Moment hierarchy for the spin-1/2 Heisenberg model on the square-hexagon-dodecagon lattice with centred hexagons, J = (1, 1, 1, 1)

Spins 1/2 sit on the infinite square-hexagon-dodecagon lattice with centred hexagons. Its 2D cell has 14 sites (A1, A2, B1 to B12), and B8(0,1) is B8 shifted by (0,1) cells. Each cell's 30 bonds form four symmetry classes:
class 1, J₁ = 1: B1–B6, B2–B5, B3–B11, B4–B10, B7–B12, B8–B9 (making dimers)
class 2, J₂ = 1: B1–B8(0,1), B2–B3, B4–B7(−1,0), B5–B11, B6–B9(0,1), B10–B12(−1,0) (making dimers)
class 3, J₃ = 1: B1–B2, B3–B4, B5–B12, B6–B7, B8–B10, B9–B11 (making dimers)
class 4, J₄ = 1: A1–B1, A1–B2, A1–B5, A1–B6, A1–B7, A1–B12, A2–B3, A2–B4, A2–B8, A2–B9, A2–B10, A2–B11 (spokes, making six-arm stars)
H = Σ J Sᵢ·Sⱼ counts each bond once, with ħ = 1. Bound the ground-state energy per site, e.

Bounds and proved ranges are rounded outwards (lower ends down, upper ends up). Gaps and percentages come from the printed numbers.

Let c₁, c₂, c₃, c₄ be the means of ⟨S·S⟩ over each class. Then e = (3/7)c₁ + (3/7)c₂ + (3/7)c₃ + (6/7)c₄. Adding angular momenta shows c₂ + c₃ + c₄ ≥ −5/4 on a three-arm star (B1, A1, B2, B8(0,1)), c₁ + c₂ + c₃ + c₄ ≥ −3/2 on a four-arm star (B1, A1, B2, B6, B8(0,1)) and c₁ + 2c₄ ≥ −3/4 on a triangle (A1, B1, B6). Multiplying by 3/14, 3/14 and 3/14 and summing gives e ≥ −0.7500.

Any state bounds e from above. These repeat a unit along the given cell vectors, perhaps with commuting or disjoint gates on top, so that interval arithmetic can evaluate them on the infinite lattice.
optimized unit | repeated by | e ≤
14 unentangled spins | (1,0) (0,1) | −0.3482
14 spins with 30 commuting gates exp(−iθSᶻSᶻ), one a bond, in local axes | (1,0) (0,1) | −0.4835
one 14-site cluster | (1,0) (0,1) | −0.4862
two 14-site clusters joined by four 4-site gates | (1,0) (1,−2) | −0.5167

The matrix ⟨P†Q⟩ over any list of operators is positive semidefinite in every state. A ground state averaged over symmetries keeps its energy, so entries can be equated under translations and 12 point operations, and many vanish or coincide by spin symmetries and time reversal. Optimizing over the remaining entries, or moments, is a semidefinite program, whose dual certificate is verified in interval arithmetic. Lists are centred on A1 and B1, with 1 included, and reach is the sum of an operator's sites' distances from the centre, in bonds. For example, with A1, B1, B2 as sites 0 to 2, the matrix's real part, summed over components, includes
P \ Q | S₀ | S₁ | S₂ | iS₀×S₁ | iS₀×S₂
S₀ | 3/4 | c₄ | c₄ | −c₄ | −c₄
S₁ | c₄ | 3/4 | c₃ | c₄ | 0
S₂ | c₄ | c₃ | 3/4 | 0 | c₄
iS₀×S₁ | −c₄ | c₄ | 0 | 3/8 − (1/2)c₄ | (1/2)c₃
iS₀×S₂ | −c₄ | 0 | c₄ | (1/2)c₃ | 3/8 − (1/2)c₄

rung | operators added (how many at each centre) | moments | e ≥ | relative gap to −0.5167 | uncertified c₁, c₂, c₃, c₄ | seconds
1 | Sᵢ to reach 1 (7+5) | 9 | −1.0447 | 102% | −0.656, −0.750, −0.656, −0.188 | <0.1
2 | Sᵢ to reach 4 (34+33) | 84 | −1.0447 | 102% | −0.656, −0.750, −0.656, −0.188 | <0.1
3 | Sᵢ·Sⱼ on bonds to reach 4 (21+20) | 145 | −0.7353 | 42% | −0.419, −0.587, −0.419, −0.145 | <0.1
4 | Sᵢ×Sⱼ on bonds to reach 6 (39+37) | 439 | −0.5863 | 13% | −0.310, −0.404, −0.295, −0.180 | 0.3
5 | rank-2 SᵢSⱼ on bonds to reach 4 (21+20) | 439 | −0.5863 | 13% | −0.310, −0.404, −0.295, −0.180 | 0.3
6 | products of spins two steps apart to reach 3 (81+54) | 1014 | −0.5784 | 12% | −0.306, −0.418, −0.294, −0.166 | 1
7 | three-spin products to reach 2 (60+24) | 1345 | −0.5611 | 8.6% | −0.303, −0.430, −0.278, −0.149 | 2
8 | Sᵢ·Sⱼ on bonds to reach 5 (33+32); Sᵢ×Sⱼ on bonds to reach 8 (60+60); rank-2 SᵢSⱼ on bonds to reach 5 (33+32); three-spin products to reach 5 (180+148) | 4475 | −0.5534 | 7.1% | −0.306, −0.423, −0.274, −0.144 | 33
Rank 2 is the symmetric traceless part of the tensor product, and pairs two steps apart get all three products. Three-spin products live on connected triples, as Sᵢ(Sⱼ·Sₖ) and Sᵢ·(Sⱼ×Sₖ). The levels of a two-arm star require c₂ + c₃ ≥ −1, but rungs 1, 2 and 3 have −1.406, −1.406 and −1.006. Rung 4 has −0.699.

Starting from rung 7's −0.5611, each group of operators is either dropped or extended by one shell, and the extensions' gains were used to choose rung 8:
operators | e ≥ if dropped | next reach (how many) | moments | e ≥ if extended
Sᵢ | −0.5743 | 5 (52+49) | 1720 | −0.5607
Sᵢ·Sⱼ on bonds | −0.5612 | 5 (33+32) | 1475 | −0.5610
Sᵢ×Sⱼ on bonds | −0.5747 | 7 (57+53) | 1731 | −0.5588
rank-2 SᵢSⱼ on bonds | −0.5611 | 5 (33+32) | 1475 | −0.5611
products of spins two steps apart | −0.5654 | 4 (117+102) | 1862 | −0.5605
three-spin products | −0.5784 | 3 (108+68) | 1634 | −0.5569
Dropping three-spin products costs most, 0.0173 or 39% of that rung's gap. Of the extensions that were run, that of three-spin products gains most, 0.0042 or 9.5% of that rung's gap. Adding Sᵢ·Sⱼ on bonds gained 0.3094 at first, but only 0.0001 of that is lost by dropping them now.

Rung 8 raises the −0.7500 worked out above to −0.5534, with a separate certificate that isn't printed. So −0.5534 ≤ e ≤ −0.5167, which is 0.1685 to 0.2052 below the unentangled state's −0.3482. Diagonalizing 14 sites with periods (1,0) (0,1) gives an uncertified −0.5502. Minimizing and maximizing a mean under rung 7 and e ≤ −0.5167 bounds it too.
symmetry-averaged mean | rung 8, uncertified | best trial state | proved range
c₁ | −0.306 | −0.321 | −0.532 to −0.056
c₂ | −0.423 | −0.385 | −0.639 to −0.180
c₃ | −0.274 | −0.263 | not run
c₄ | −0.144 | −0.119 | −0.230 to −0.023
S·S on A1–B3 (2 steps) | 0.078 | not run | −0.129 to 0.154
S·S on A1–A2 (3 steps) | −0.302 | not run | ≥ −0.722
S·S on A1–B4 (3 steps) | 0.056 | not run | ≥ −0.312
S·S on A1–B8 (4 steps) | 0.070 | not run | not run
S·S on A1–B2(1,0) (4 steps) | −0.054 | not run | not run

At other values of J₃, rung 7 and a state with commuting gates, its repeating unit and angles chosen afresh for each row, give these bounds, beside the rung's uncertified means:
J₃ | e ≥ | e ≤ | relative gap | c₁ | c₂ | c₃ | c₄ | S·S on A1–B3
0.25 | −0.5083 | −0.4224 | 20% | −0.25 | −0.56 | −0.05 | −0.18 | 0.11
0.5 | −0.5176 | −0.4343 | 19% | −0.28 | −0.52 | −0.12 | −0.17 | 0.10
0.75 | −0.5352 | −0.4557 | 17% | −0.29 | −0.47 | −0.20 | −0.16 | 0.09
1.25 | −0.5945 | −0.5183 | 15% | −0.30 | −0.39 | −0.34 | −0.13 | 0.08
1.5 | −0.6348 | −0.5602 | 13% | −0.29 | −0.35 | −0.41 | −0.11 | 0.06
2 | −0.7349 | −0.6667 | 10% | −0.25 | −0.28 | −0.52 | −0.07 | 0.04